Weighted clusters for the spin-1/2 Heisenberg model in a field on the stacked Cairo pentagonal lattice, J = (1, 1, 1, 1), h = 0.8

Spins 1/2 sit on the infinite stacked Cairo pentagonal lattice (identical layers directly above each other). Its 3D cell has six sites (A1, A2, B1 to B4), and B2(0,−1,0) is B2 shifted by (0,−1,0) cells. Each cell's 16 bonds form four symmetry classes:
class 1, J₁ = 1: A1–B1, A1–B2(0,−1,0), A1–B3, A1–B4, A2–B1(1,0,0), A2–B2, A2–B3, A2–B4(1,1,0) (in a layer, making sheets)
class 2, J₂ = 1: B1–B2, B3–B4(1,0,0) (in a layer, making dimers)
class 3, J₃ = 1: A1–A1(0,0,1), A2–A2(0,0,1) (between layers, making chains)
class 4, J₄ = 1: B1–B1(0,0,1), B2–B2(0,0,1), B3–B3(0,0,1), B4–B4(0,0,1) (between layers, making chains)
H = Σ J Sᵢ·Sⱼ − h Σ Sᶻᵢ counts each bond once, with h = 0.8 and ħ = 1. Bound the ground-state energy per site, e.

Bounds are rounded outwards (lower ones down, upper ones up), and the levels in the term-by-term sum down. Unless stated otherwise, gaps and percentages come from the printed numbers.

Let c₁, c₂, c₃, c₄ be the means of ⟨S·S⟩ over each class and m(A), m(B) those of ⟨Sᶻ⟩ over each letter's sites. Then e = (4/3)c₁ + (1/3)c₂ + (1/3)c₃ + (2/3)c₄ − (4/15)m(A) − (8/15)m(B). Let each bond take the field (2/15)|J| from an A site and 0.16 |J| from a B site. One bond splits by its total Sᶻ, with levels −0.25 ± √(0.5² + (1/75)²), 31/300, 119/300 in class 1; −0.75, 0.25, 0.09, 0.41 in classes 2 and 4; −0.75, 0.25, 7/60, 23/60 in class 3. Term by term, e ≥ −(4/3) × 0.7502 − (4/3) × 0.75 > −2.0003.

Any state bounds e from above. These repeat a unit along the given cell vectors, perhaps with commuting or disjoint gates on top, so that interval arithmetic can evaluate them on the infinite lattice.
optimized unit | repeated by | e ≤
twelve unentangled spins | (1,0,1) (0,1,1) (0,0,2) | −0.6017
twelve spins with 32 commuting gates exp(−iθSᶻSᶻ), one a bond, in local axes | (1,0,1) (0,1,1) (0,0,2) | −0.7301
one 14-site and one 10-site cluster | (1,1,0) (1,−1,0) (0,0,2) | −0.6865
one 14-site and one 10-site cluster joined by five 4-site and two 2-site gates | (1,1,0) (1,−1,0) (0,0,2) | −0.7244

For Anderson's cluster bound, spread one cell's total couplings, 8 for c₁, 2 for c₂, 2 for c₃, 4 for c₄, −1.6 for m(A) and −3.2 for m(B), over the matching terms in a cluster, to make an operator W. Averaged over its symmetry copies, ⟨W⟩ = 6e in the ground state, so e ≥ λ/6 for its lowest eigenvalue λ. The weights can be tuned, and other terms added with weights that cancel over equivalent places, since neither changes that average. These are five of 38 clusters tried with tuned weights, each the best trade-off of bound and simplicity in its size range, except IV, picked as a weaker contrast:
I, B1 with its five neighbours and two further sites: B1, B2, A2(−1,0,0), B1(0,0,1), B1(0,0,−1), A1, A2(−1,0,1), A2(−1,0,−1)
II, a class-1 bond with seven of its nine neighbours and one further site: A1, B1, B2, B4, A1(0,0,1), A1(0,0,−1), A2(−1,0,0), B1(0,0,1), B1(0,0,−1), B3(−1,0,0)
III, a class-1 bond with eight of its nine neighbours and two further sites: A1, B1, B2, B3, B4, A1(0,0,1), A1(0,0,−1), B1(0,0,1), B1(0,0,−1), A2(−1,0,0), B3(−1,0,0), A2
IV, a square with eight of its twelve neighbours: B1, B2, B2(0,0,1), B1(0,0,1), A1, A2, A1(0,1,0), A1(0,0,1), A2(−1,0,0), A2(0,0,1), A1(0,1,1), A2(−1,0,1)
V, a class-1 bond with its nine neighbours and two further sites: A1, B1, B2, B3, B4, A1(0,0,1), A1(0,0,−1), B1(0,0,1), B1(0,0,−1), A2(−1,0,0), B2(0,−1,0), B3(−1,0,0), A2

The table has certified lower bounds on e, with the number of free weights in brackets. The gap is from a row's best bound to the best trial state's energy, relative to that energy's magnitude, 0.7301.
cluster | sites | bonds by class | equal weights | tuned weights | added pair terms | added three-site terms | gap | seconds
I | 8 | 4+1+2+2 | −1.1671 | −0.9894 (6) | −0.9839 (16) | −0.9807 (46) | 34% | 2
II | 10 | 6+2+2+2 | −1.0721 | −0.9298 (11) | −0.8782 (41) | −0.8724 (143) | 19% | 8
III | 12 | 9+2+2+2 | −1.0650 | −0.9006 (16) | −0.8586 (68) | not run | 18% | 10
IV | 12 | 8+2+4+2 | −1.0394 | none free | −1.0008 (4) | −0.9973 (8) | 37% | 4
V | 13 | 10+2+2+2 | −1.0681 | −0.8906 (18) | −0.8431 (88) | not run | 15% | 31
On V, tuned weights close 53% of the gap from −1.0681 and added pair terms 14%. The 10 sites of II beat the 12 of IV by 0.1249.

Number the sites of II from 1 to 10. Each row's terms share its weight evenly.
for | terms | equal weight | mean in a ground state of that W | tuned weight
c₁ | 1–2 | 4/3 | −0.311 | 3.21
c₁ | 1–4 | 4/3 | −0.220 | 1.47
c₁ | 2–7 | 4/3 | −0.128 | 2.44
c₁ | 5–8, 6–9 | 8/3 | −0.500 | 0.12
c₁ | 7–10 | 4/3 | −0.609 | 0.76
c₂ | 2–3 | 1 | −0.166 | 1.28
c₂ | 4–10 | 1 | −0.311 | 0.72
c₃ | 1–5, 1–6 | 2 | −0.395 | 2
c₄ | 2–8, 2–9 | 4 | −0.410 | 4
m(A) | 1 | −0.4 | −0.015 | −1.01
m(A) | 5, 6 | −0.8 | 0.012 | −0.31
m(A) | 7 | −0.4 | 0.210 | −0.28
m(B) | 2 | −8/15 | −0.072 | −2.1
m(B) | 3 | −8/15 | 0.466 | −0.15
m(B) | 4 | −8/15 | 0.355 | −0.15
m(B) | 8, 9 | −16/15 | 0.083 | −0.69
m(B) | 10 | −8/15 | −0.133 | −0.11
Equal weights let c₁ be −0.609 on 7–10 but −0.128 on the equivalent 2–7. Tuning gives these two terms the weights 0.76 and 2.4, and both means become −0.334 in a mixture of the tuned W's lowest states. For total Sᶻ = −1, 0, 1, 2, 3, W's lowest levels are −5.5070, −5.5776, −5.5794, −5.4147, −4.9220, and no other sector goes below the least of them. With these rounded weights, interval Cholesky factorization proves W ≥ −5.5794, so e ≥ −0.9299. The table's −0.9298 comes from a separate certificate, with the weights tuned to seven decimals.

That optimum still tells apart operators that the lattice makes equivalent. Added terms equalize the sets (a), (b) and (c) in turn, each the best of up to four tried, using seven of the 30 further free weights.
set | added terms | mean just before its turn | weight
(a) | SˣSˣ + SʸSʸ on 1–3 | 0.154 | 0.971
(a) | SˣSˣ + SʸSʸ on 1–10 | 0.007 | −0.647
(a) | SˣSˣ + SʸSʸ on 3–7 | 0.135 | 0.761
(a) | SˣSˣ + SʸSʸ on 4–7 | −0.044 | −1.085
(b) | Sᶻ₁Sᶻ₃ | 0.107 | 0.985
(b) | Sᶻ₁Sᶻ₁₀ | −0.025 | −0.444
(b) | Sᶻ₃Sᶻ₇ | 0.147 | 0.617
(b) | Sᶻ₄Sᶻ₇ | −0.065 | −1.158
(c) | SˣSˣ + SʸSʸ on 2–4 | 0.047 | 0.211
(c) | SˣSˣ + SʸSʸ on 2–10 | 0.022 | −0.211
The 17 earlier weights are now 3.698, 1.342, 2.671, 0.107, 0.182, 2.12, −0.12, 2, 4, −1.054, −0.351, −0.195, −2.111, −0.207, −0.088, −0.785, −0.009. With this rounding, W ≥ −5.2782, so e ≥ −0.8797, a gain of 0.0502. With unrounded weights, the three steps bring 30%, 69% and 1% of the gain. The table's −0.8782 comes from a separate certificate, with all 41 free weights tuned to seven decimals.

The best lower bound is the table's entry for V with added pair terms, whose certificate isn't printed. So −0.8431 ≤ e ≤ −0.7301, which is 0.1284 to 0.2414 below the unentangled state's −0.6017.
uncertified mean | optimum of cluster V | best trial state | difference × coefficient in e
c₁ | −0.2511 | −0.2064 | 0.0596
c₂ | −0.3260 | −0.3038 | 0.0074
c₃ | −0.3462 | −0.3010 | 0.0151
c₄ | −0.3595 | −0.3038 | 0.0371
m(A) | 0.0486 | 0.0536 | −0.0013
m(B) | 0.0590 | 0.0684 | −0.0050
The last column adds up to 0.1129, which differs from cluster V's gap of 0.1130 owing to rounding.

Retuning cluster III, without added terms, at other values of h gives these bounds, beside some of its uncertified means:
h | e ≥ | m(A) | m(B)
0.2 | −0.8793 | 0.01 | 0.02
0.4 | −0.8839 | 0.03 | 0.03
0.6 | −0.8913 | 0.03 | 0.05
1 | −0.9123 | 0.05 | 0.07
1.2 | −0.9273 | 0.07 | 0.09
1.6 | −0.9650 | 0.08 | 0.13
Used as a trial state at another h, the original ground state has energy e + (−(1/3)m(A) − (2/3)m(B))(h − 0.8), which can't be below that row's bound. Since e ≤ −0.7301, h = 1.6 gives (1/3)m(A) + (2/3)m(B) ≤ (−0.9650 + 0.7301)/(−0.8) ≤ 0.294 and h = 0.2 gives (1/3)m(A) + (2/3)m(B) ≥ (−0.8793 + 0.7301)/0.6 ≥ −0.249.